A two-dimensional electron and a repulsive charge in a magnetic field: moment bounds

In effective atomic units H = ½(p + A)² + 1/r in the continuum plane, with A_φ = r and no spin. Enclose E, the lowest level that goes as e^(imφ) with m = −4.

Bounds are rounded outwards (lower ones down, upper ones up). Gaps and percentages come from the printed numbers.

The radial potential is 8/r² + 1/r − 4 + ½r². Without the charge, the lowest radial function is g = r⁴ exp(−½r²), at 1. Write E = 1 − b. Then b < 0, and g as a trial gives b ≥ −0.485 > −1.

The true radial function ψ is positive, so μⱼ = ∫rʲgψ dr are moments of a positive measure. Testing the equation against rʲg gives (b + j)μⱼ₊₁ = −μⱼ + ½j(j + 8)μⱼ₋₁. From μ₀ = 1,
  μ₁ = −1/b
  μ₂ = (−μ₁ + (9/2)μ₀)/(b + 1) = (2 + 9b)/[2b(1 + b)]
  μ₃ = (−μ₂ + 10μ₁)/(b + 2) = (−22 − 29b)/[2b(1 + b)(2 + b)]
  μ₄ = (−μ₃ + (33/2)μ₂)/(b + 3) = (176 + 718b + 297b²)/[4b(1 + b)(2 + b)(3 + b)]
  μ₅ = (−μ₄ + 24μ₃)/(b + 4) = (−3344 − 5950b − 1689b²)/[4b(1 + b)(2 + b)(3 + b)(4 + b)]
  μ₆ = (−μ₅ + (65/2)μ₄)/(b + 5) = (52448 + 210020b + 127268b² + 19305b³)/[8b(1 + b)(2 + b)(3 + b)(4 + b)(5 + b)]

So every Hankel determinant of the moments is positive. Each is cleared of positive factors here, and solved within the interval left so far.
  μ₀μ₂ − μ₁²: −2 + 9b² > 0, so b ≤ −0.47140.
  μ₁μ₃ − μ₂²: 36 + 26b − 140b² − 81b³ > 0, so b ≥ −0.48213.
  3×3, from μ₀ to μ₄: −128 + 88b + 1620b² + 624b³ − 4278b⁴ − 4127b⁵ − 972b⁶ > 0, so b ≤ −0.47812.
  3×3, from μ₁ to μ₅: 39776 + 150240b + 93016b² − 415848b³ − 996780b⁴ − 826918b⁵ − 286511b⁶ − 34992b⁷ > 0, so b ≥ −0.47831.
  4×4, from μ₀ to μ₆: 3466496 + 31616512b + 57547072b² − 155218240b³ − 600084384b⁴ − 382736896b⁵ + 868819832b⁶ + 1828100696b⁷ + 1541178432b⁸ + 712217892b⁹ + 187803231b¹⁰ + 26446428b¹¹ + 1539648b¹² > 0, so b ≤ −0.47823.

To illustrate, take b a little off the final result. At b = −0.482, μ₁ to μ₅ are 2.0746888, 4.6820680, 10.582885, 26.477854 and 64.670664, and the matrix from μ₁ has pivots 2.07, 0.0166 and −400. At b = −0.475, μ₁ to μ₄ are 2.10526, 4.56140, 10.8139 and 25.5245, and the matrix from μ₀ has pivots 1.00, 0.129 and −6.6. So both are excluded.

Exact root isolation continues this, with abs(b) taken at the last upper bound:
last moment | degree in b | b ≥ | b ≤ | gap/abs(b) | seconds
μ₂ | 2 | −0.485 | −0.471 | 0.029 | <0.001
μ₃ | 3 | −0.483 | −0.471 | 0.025 | 0.001
μ₄ | 6 | −0.4822 | −0.4781 | 0.0086 | 0.003
μ₅ | 7 | −0.47831 | −0.47812 | 4.0e-4 | 0.003
μ₆ | 12 | −0.478307 | −0.478231 | 1.6e-4 | 0.006
μ₇ | 14 | −0.4782363 | −0.4782314 | 1.0e-5 | 0.01
μ₈ | 20 | −0.4782363 | −0.4782342 | 4.4e-6 | 0.02
μ₉ | 22 | −0.47823444 | −0.47823427 | 3.6e-7 | 0.02
So 1.47823427 ≤ E ≤ 1.47823444. First-order theory gives b ≈ −Γ(9/2)/Γ(5) ≈ −0.48466, which overstates the repulsion by 1.3%.